Three-spin clusters in a Heisenberg magnet on a graph of eight sites and twelve bonds

Site i has spin sᵢ and spin vector Sᵢ (ħ = 1). Enclose the lowest eigenvalue E₀ of
  (a) H = S₁·S₂ + S₁·S₃ + S₂·S₄ + 2S₃·S₄ + S₃·S₅ + S₃·S₆ + S₄·S₅ + S₄·S₆ + 2S₅·S₆ + S₅·S₇ + S₆·S₈ + S₇·S₈, with all spins 1/2
  (b) H = S₁·S₂ + S₁·S₃ + S₂·S₄ + S₃·S₄ + 4S₃·S₅ + 4S₃·S₆ + 4S₄·S₅ + 4S₄·S₆ + S₅·S₆ + S₅·S₇ + S₆·S₈ + S₇·S₈, with all spins 1/2
  (c) H = S₁·S₂ + S₁·S₃ + S₂·S₄ + S₃·S₄ + S₃·S₅ + S₃·S₆ + S₄·S₅ + S₄·S₆ + S₅·S₆ + S₅·S₇ + S₆·S₈ + S₇·S₈, with all spins 1/2

Bounds are rounded outwards (lower ones down, upper ones up). Percentages come from the rounded numbers as printed.

(a) Giving each term its own lowest eigenvalue, E₀ ≥ −21/2. On the doublets of three spins ½, the swaps 2Sᵢ·Sⱼ + ½ act as reflections in mirrors 60° apart. So a cluster with couplings u, v, w has the levels −(u + v + w)/4 ± R/2, with R² = u² + v² + w² − uv − uw − vw, and a quartet at (u + v + w)/4. Split H into these parts:
  S₁·S₂ + S₂·S₄ has R² = 1 + 1 − 1 = 1, minimum −1
  S₁·S₃ + S₃·S₄ has R² = 1, minimum −1
  (1/2)S₃·S₄ + (1/2)S₃·S₅ + (1/2)S₄·S₅ has R² = 1/4 + 1/4 + 1/4 − 1/4 − 1/4 − 1/4 = 0, minimum −3/8
  (1/2)S₃·S₄ + (1/2)S₃·S₆ + (1/2)S₄·S₆ has R² = 0, minimum −3/8
  (1/2)S₃·S₅ + (1/2)S₃·S₆ + (1/2)S₅·S₆ has R² = 0, minimum −3/8
  (1/2)S₄·S₅ + (1/2)S₄·S₆ + (1/2)S₅·S₆ has R² = 0, minimum −3/8
  S₅·S₆ + S₅·S₇ has R² = 1, minimum −1
  S₆·S₈ + S₇·S₈ has R² = 1, minimum −1
The shared terms add up: 1 + 1/2 + 1/2 = 2 for S₃·S₄; 1/2 + 1/2 = 1 for S₃·S₅, S₄·S₅, S₃·S₆, S₄·S₆; 1/2 + 1/2 + 1 = 2 for S₅·S₆. So E₀ ≥ −11/2 = −5.5.

For an upper bound, take 3a + 2b + 2c, where a = (1,2)(3,4)(5,6)(7,8), b = (1,2)(3,4)(5,7)(6,8), c = (1,3)(2,4)(5,6)(7,8) are products of singlets (↑↓ − ↓↑)/√2. Between two of them, Sᵢ·Sⱼ is −3/4 or 3/4 times the overlap if their bonds link i to j in an odd or even number of steps, and otherwise 0. So
  ⟨a|H|a⟩ = (3/4)(−1 − 2 − 2 − 1) = −9/2
  ⟨a|b⟩ = 1/2, ⟨a|H|b⟩ = (3/8)(−1 − 2 − 2 − 1 − 1 − 1) = −3
  ⟨a|c⟩ = 1/2, ⟨a|H|c⟩ = (3/8)(−1 − 1 − 1 − 2 − 2 − 1) = −3
  ⟨b|H|b⟩ = (3/4)(−1 − 2 − 1 − 1) = −15/4
  ⟨b|c⟩ = 1/4, ⟨b|H|c⟩ = (3/16)(−1 − 1 − 1 − 2 − 2 − 1 − 1 − 1) = −15/8
  ⟨c|H|c⟩ = (3/4)(−1 − 1 − 2 − 1) = −15/4
and ⟨H⟩ = [9·(−9/2) + 12·(−3) + 12·(−3) + 4·(−15/4) + 8·(−15/8) + 4·(−15/4)]/[9 + 12·(1/2) + 12·(1/2) + 4 + 8·(1/4) + 4] = −315/62 ≤ −5.0806.

Hence −5.5 ≤ E₀ ≤ −5.0806, a gap of 8.3% of the trial energy's depth below the spectrum's mean (at 0). Numerically (uncertified) E₀ ≈ −5.1499, so the lower bound has 83% of the slack.

(b) Term by term, E₀ ≥ −18. Split H into these parts:
  S₁·S₂ + S₂·S₄ has R² = 1, minimum −1
  S₁·S₃ + S₃·S₆ has R² = 1, minimum −1
  S₃·S₄ + S₃·S₅ + S₄·S₅ has R² = 1 + 1 + 1 − 1 − 1 − 1 = 0, minimum −3/4
  3S₃·S₅ + 3S₃·S₆ has R² = 9 + 9 − 9 = 9, minimum −3
  3S₄·S₅ + 3S₄·S₆ + S₅·S₆ has R² = 9 + 9 + 1 − 9 − 3 − 3 = 4, minimum −11/4
  S₄·S₆ + S₆·S₈ has R² = 1, minimum −1
  S₅·S₇ + S₇·S₈ has R² = 1, minimum −1
Here 1 + 3 = 4 for S₃·S₆, S₃·S₅, S₄·S₅; 3 + 1 = 4 for S₄·S₆. So E₀ ≥ −21/2 = −10.5.

For an upper bound, take the state with
  S₃ + S₄ (spin 1) and S₅ + S₆ (spin 1) coupled to spin 0, with scalar product −2
  the singlets S₁·S₂ = S₇·S₈ = −3/4
In a group of sites at its largest spin p, Sᵢ acts as sᵢ/p times the group's spin, and an inner bond gives sᵢsⱼ. A bond between separate factors of the state gives ⟨Sᵢᶻ⟩⟨Sⱼᶻ⟩. This gives ⟨H⟩ = −3/4 + 1/4 + 4·(−1/2) + 4·(−1/2) + 4·(−1/2) + 4·(−1/2) + 1/4 − 3/4 = −9.

Hence −10.5 ≤ E₀ ≤ −9, a gap of 17% of the trial energy's depth below the spectrum's mean (at 0). Numerically E₀ ≈ −9.0625, so the lower bound has 96% of the slack.

(c) Term by term, E₀ ≥ −9. Split H into these parts:
  (1/2)S₁·S₂ + S₁·S₃ has R² = 1/4 + 1 − 1/2 = 3/4, minimum −3/8 − √3/4
  (1/2)S₁·S₂ + S₂·S₄ has R² = 3/4, minimum −3/8 − √3/4
  (1/2)S₃·S₄ + (1/2)S₃·S₅ + (1/2)S₄·S₅ has R² = 1/4 + 1/4 + 1/4 − 1/4 − 1/4 − 1/4 = 0, minimum −3/8
  (1/2)S₃·S₄ + (1/2)S₃·S₆ + (1/2)S₄·S₆ has R² = 0, minimum −3/8
  (1/2)S₃·S₅ + (1/2)S₃·S₆ + (1/2)S₅·S₆ has R² = 0, minimum −3/8
  (1/2)S₄·S₅ + (1/2)S₄·S₆ + (1/2)S₅·S₆ has R² = 0, minimum −3/8
  S₅·S₇ + (1/2)S₇·S₈ has R² = 1 + 1/4 − 1/2 = 3/4, minimum −3/8 − √3/4
  S₆·S₈ + (1/2)S₇·S₈ has R² = 3/4, minimum −3/8 − √3/4
Here 1/2 + 1/2 = 1 for S₁·S₂, S₃·S₄, S₃·S₅, S₄·S₅, S₃·S₆, S₄·S₆, S₅·S₆, S₇·S₈. So E₀ ≥ −3 − √3 ≥ −4.7321.

For an upper bound, take the state with
  S₂ + S₃ (spin 1) and S₁ + S₄ (spin 1) coupled to spin 0, with scalar product −2
  S₅ + S₈ (spin 1) and S₆ + S₇ (spin 1) coupled to spin 0, with scalar product −2
This gives ⟨H⟩ = −1/2 − 1/2 − 1/2 − 1/2 − 1/2 − 1/2 − 1/2 − 1/2 = −4.

Hence −4.7321 ≤ E₀ ≤ −4, a gap of 18% of the trial energy's depth below the spectrum's mean (at 0). Numerically E₀ ≈ −4.0278, so the lower bound has 96% of the slack.